A renormalized lower bound for the cluster chain in a field

Each site n ∈ ℤ has a spin ½, with Pauli matrices Xₙ, Yₙ, Zₙ, and

H = Σₙ [−XₙZₙ₊₁Xₙ₊₂ − 0.5 Zₙ].

Bound the ground-state energy per site, e, by consistent marginals that a matrix-product tensor compresses.

Bounds are rounded outwards (lower ones down, upper ones up). Gaps come from the printed numbers.

Take the matrix-product state with A(↑) = [[2, 0], [0, −2]] and A(↓) = [[1, −1], [1, 1]]. On the entries 11, 12, 22 of a symmetric M, its transfer map M → ΣAMAᵀ is [[5, −2, 1], [1, −4, −1], [1, 2, 5]], with leading eigenvalue 6. Contracting with the fixed point [[0.500, 0], [0, 0.500]] (shown rounded) on both sides gives ⟨XₙZₙ₊₁Xₙ₊₂⟩ = 0.8889 and ⟨Zₙ⟩ = 0.3333, so e ≤ −1.0555. Bond dimension χ = 32 gives e ≤ −1.063544. The best product state found has −0.781250, which puts the correlation energy at about 0.282294. Gaps to −1.063544, in brackets below, are fractions of that.

Minimizing the energy over density matrices of a window whose left and right marginals agree gives e ≥ −1.119 on 3 sites (20%), −1.119 on 4 (20%), −1.078 on 5 (5.1%), −1.078 on 6 (5.1%), −1.0679 on 7 (1.5%) and −1.0679 on 8 (1.5%), the last in 9 s.

Beyond six sites, keep only ω = (1⊗W⊗1)ρ(1⊗W⊗1)ᵀ, of side 4χ², where W sends the inner spins to the product of their matrices: ↑↑ → [[4, 0], [0, 4]], ↑↓ → [[2, −2], [−2, −2]], ↓↑ → [[2, 2], [2, −2]], ↓↓ → [[0, −2], [2, 0]], and so on. If R and L multiply in one more spin's matrix on the right and on the left, the next length's ω′ ⪰ 0 has tr_right ω′ = (1⊗R)ω(1⊗R)ᵀ and tr_left ω′ = (L⊗1)ω(L⊗1)ᵀ. The state is also averaged over the rotation by π about z, which the six-site ρ must respect. The true state meets all these conditions whatever the tensor, so each entry below is a lower bound on e. A column ends when it stalls, closes the gap or grows costly.

sites | side of ρ | the tensor above | a χ = 3 tensor with energy −1.06259 | a χ = 4 tensor with energy −1.06289
8 | 256 | −1.0679 (1.5%), 0.1 s | −1.0679 (1.5%), 0.4 s | −1.0679 (1.5%), 2 s
12 | 4096 | −1.0647 (0.41%), 0.2 s | −1.06441 (0.31%), 2 s | −1.06414 (0.21%), 11 s
16 | 65536 | −1.06440 (0.30%), 0.3 s | −1.06408 (0.19%), 2 s | −1.06369 (0.052%), 22 s
24 | 2²⁴ | −1.06438 (0.30%), 0.6 s | −1.06404 (0.18%), 3 s | −1.063622 (0.028%), 43 s
32 | 2³² | −1.06438 (0.30%), 0.8 s | −1.06404 (0.18%), 6 s | not run

Compression leaves a gap of 0.000078 at best in this table, 56 times smaller than the 0.004356 of eight full sites. A random χ = 2 tensor gives −1.0668 (1.2%) on 12 sites. Altogether −1.063622 ≤ e ≤ −1.063544. The lower bound comes from the table's entry for 24 sites and χ = 4, and the upper from the state with χ = 32, by separate certificates that are not printed.

uncertified mean | optimum on 24 sites, χ = 4 | a trial state of large χ
XₙZₙ₊₁Xₙ₊₂ | 0.9339 | 0.9342
Zₙ | 0.2595 | 0.2587